Moment hierarchy for the spin-1/2 Heisenberg model on a modulated triangular lattice, J = (−0.8, 0.5, 1)

Spins 1/2 sit on an infinite triangular lattice with a periodic pattern of couplings. Its 2D cell has two sites (A1, A2), and A2(0,1) is A2 shifted by (0,1) cells. Each cell's six bonds form three symmetry classes:
class 1, J₁ = −0.8: A1–A2, A1–A2(0,1) (making chains)
class 2, J₂ = 0.5: A1–A1(1,0), A2–A2(1,0) (making chains)
class 3, J₃ = 1: A1–A2(−1,0), A1–A2(−1,1) (making chains)
H = Σ J Sᵢ·Sⱼ counts each bond once, with ħ = 1. Bound the ground-state energy per site, e.

Bounds and proved ranges are rounded outwards (lower ends down, upper ends up), and a tiny safety margin can shift even round values. Gaps and percentages come from the printed numbers.

Let c₁, c₂, c₃ be the means of ⟨S·S⟩ over each class. Then e = −0.8 c₁ + 0.5 c₂ + c₃. Adding angular momenta shows −c₁ ≥ −1/4 on a bond and c₂ + 2c₃ ≥ −5/4 on a three-arm star (A1, A1(1,0), A2(−1,0), A2(−1,1)). Multiplying by 0.8 and 0.5 and summing gives e ≥ −0.8250.

Any state bounds e from above. These repeat a unit along the given cell vectors, perhaps with commuting or disjoint gates on top, so that interval arithmetic can evaluate them on the infinite lattice.
optimized unit | repeated by | e ≤
four unentangled spins | (2,0) (0,1) | −0.575 + 10⁻⁶
four spins with 12 commuting gates exp(−iθSᶻSᶻ), one a bond, in local axes | (2,0) (0,1) | −0.6664
one 16-site cluster | (4,0) (0,2) | −0.6489
one 16-site cluster joined by four 4-site gates | (4,0) (0,2) | −0.6771

The matrix ⟨P†Q⟩ over any list of operators is positive semidefinite in every state. A ground state averaged over symmetries keeps its energy, so entries can be equated under translations and 4 point operations, and many vanish or coincide by spin symmetries and time reversal. Optimizing over the remaining entries, or moments, is a semidefinite program, whose dual certificate is verified in interval arithmetic. The list is centred on A1, with 1 included, and reach is the sum of an operator's sites' distances from the centre, in bonds. For example, with A1, A2, A1(1,0) as sites 0 to 2, the matrix's real part, summed over components, includes
P \ Q | S₀ | S₁ | S₂ | iS₀×S₁ | iS₀×S₂
S₀ | 3/4 | c₁ | c₂ | −c₁ | −c₂
S₁ | c₁ | 3/4 | c₃ | c₁ | 0
S₂ | c₂ | c₃ | 3/4 | 0 | c₂
iS₀×S₁ | −c₁ | c₁ | 0 | 3/8 − (1/2)c₁ | (1/2)c₃
iS₀×S₂ | −c₂ | 0 | c₂ | (1/2)c₃ | 3/8 − (1/2)c₂

rung | operators added (how many) | moments | e ≥ | relative gap to −0.6771 | uncertified c₁, c₂, c₃ | seconds
1 | Sᵢ to reach 1 (7) | 8 | −1.7251 | 155% | 0.75, −0.75, −0.75 | <0.1
2 | Sᵢ to reach 3 (37) | 51 | −1.7251 | 155% | 0.75, −0.75, −0.75 | <0.1
3 | Sᵢ·Sⱼ on bonds to reach 3 (30) | 121 | −0.8136 | 20% | 0.25, −0.36, −0.43 | <0.1
4 | Sᵢ×Sⱼ on bonds to reach 5 (72) | 520 | −0.7194 | 6.2% | 0.23, −0.30, −0.39 | 0.3
5 | rank-2 SᵢSⱼ on bonds to reach 3 (30) | 520 | −0.7194 | 6.2% | 0.23, −0.30, −0.39 | 0.2
6 | products of spins two steps apart to reach 2 (63) | 1144 | −0.7089 | 4.7% | 0.22, −0.30, −0.38 | 0.9
7 | three-spin products to reach 2 (60) | 1317 | −0.7053 | 4.2% | 0.22, −0.30, −0.38 | 1
8 | Sᵢ to reach 5 (91); Sᵢ·Sⱼ on bonds to reach 4 (42); Sᵢ×Sⱼ on bonds to reach 8 (156); rank-2 SᵢSⱼ on bonds to reach 4 (42); three-spin products to reach 3 (156) | 4296 | −0.6987 | 3.2% | 0.22, −0.29, −0.38 | 32
Rank 2 is the symmetric traceless part of the tensor product, and pairs two steps apart get all three products. Three-spin products live on connected triples, as Sᵢ(Sⱼ·Sₖ) and Sᵢ·(Sⱼ×Sₖ). The levels of a four-arm star require 2c₂ + 2c₃ ≥ −1.5, but rungs 1, 2 and 3 have −3.00, −3.00 and −1.58. Rung 4 has −1.38.

Starting from rung 7's −0.7053, each group of operators is either dropped or extended by one shell, and the extensions' gains were used to choose rung 8:
operators | e ≥ if dropped | next reach (how many) | moments | e ≥ if extended
Sᵢ | −0.7189 | 4 (61) | 1762 | −0.7031
Sᵢ·Sⱼ on bonds | −0.7054 | 4 (42) | 1402 | −0.7052
Sᵢ×Sⱼ on bonds | −0.7178 | 6 (90) | 1565 | −0.7046
rank-2 SᵢSⱼ on bonds | −0.7053 | 4 (42) | 1402 | −0.7053
products of spins two steps apart | −0.7097 | 3 (135) | 1889 | −0.7046
three-spin products | −0.7089 | 3 (156) | 1953 | −0.7033
Dropping Sᵢ costs most, 0.0136 or 48% of that rung's gap. Of the extensions that were run, that of Sᵢ gains most, 0.0022 or 7.8% of that rung's gap. Adding Sᵢ·Sⱼ on bonds gained 0.9115 at first, but only 0.0001 of that is lost by dropping them now.

Rung 8 raises the −0.8250 worked out above to −0.6987, with a separate certificate that isn't printed. So −0.6987 ≤ e ≤ −0.6771, which is 0.1021 to 0.1237 below the unentangled state's −0.575. Quantum Monte Carlo on 896 sites at temperature 1/40 gives an uncertified −0.6855 ± 0.0002, 61% of the way from the lower bound to the upper. Minimizing and maximizing a mean under rung 7 and e ≤ −0.6771 bounds it too.
symmetry-averaged mean | rung 8, uncertified | best trial state | proved range
c₁ | 0.220 | 0.217 | 0.171 to 0.246
c₂ | −0.293 | −0.286 | −0.370 to −0.205
c₃ | −0.376 | −0.361 | −0.430 to −0.310
S·S on A1–A1(0,1) (2 steps) | 0.215 | not run | ≥ 0.135
S·S on A1–A2(1,0) (2 steps) | −0.206 | not run | −0.305 to −0.069
S·S on A1–A2(0,−1) (3 steps) | 0.190 | not run | ≥ 0.017
S·S on A1–A2(2,0) (3 steps) | 0.182 | not run | not run
S·S on A1–A1(0,2) (4 steps) | 0.185 | not run | not run

At other values of J₂, rung 7 and a state with commuting gates, its repeating unit and angles chosen afresh for each row, give these bounds, beside the rung's uncertified means:
J₂ | e ≥ | e ≤ | relative gap | c₁ | c₂ | c₃ | S·S on A1–A1(0,1)
−0.1 | −0.5538 | −0.5196 | 6.6% | 0.18 | −0.20 | −0.43 | 0.22
0.1 | −0.5977 | −0.5636 | 6.1% | 0.20 | −0.24 | −0.41 | 0.22
0.3 | −0.6486 | −0.6128 | 5.8% | 0.21 | −0.27 | −0.40 | 0.22
0.7 | −0.7667 | −0.7239 | 5.9% | 0.22 | −0.32 | −0.36 | 0.22
0.9 | −0.8322 | −0.7847 | 6.1% | 0.23 | −0.34 | −0.35 | 0.21
1.3 | −0.9726 | −0.9142 | 6.4% | 0.22 | −0.36 | −0.32 | 0.20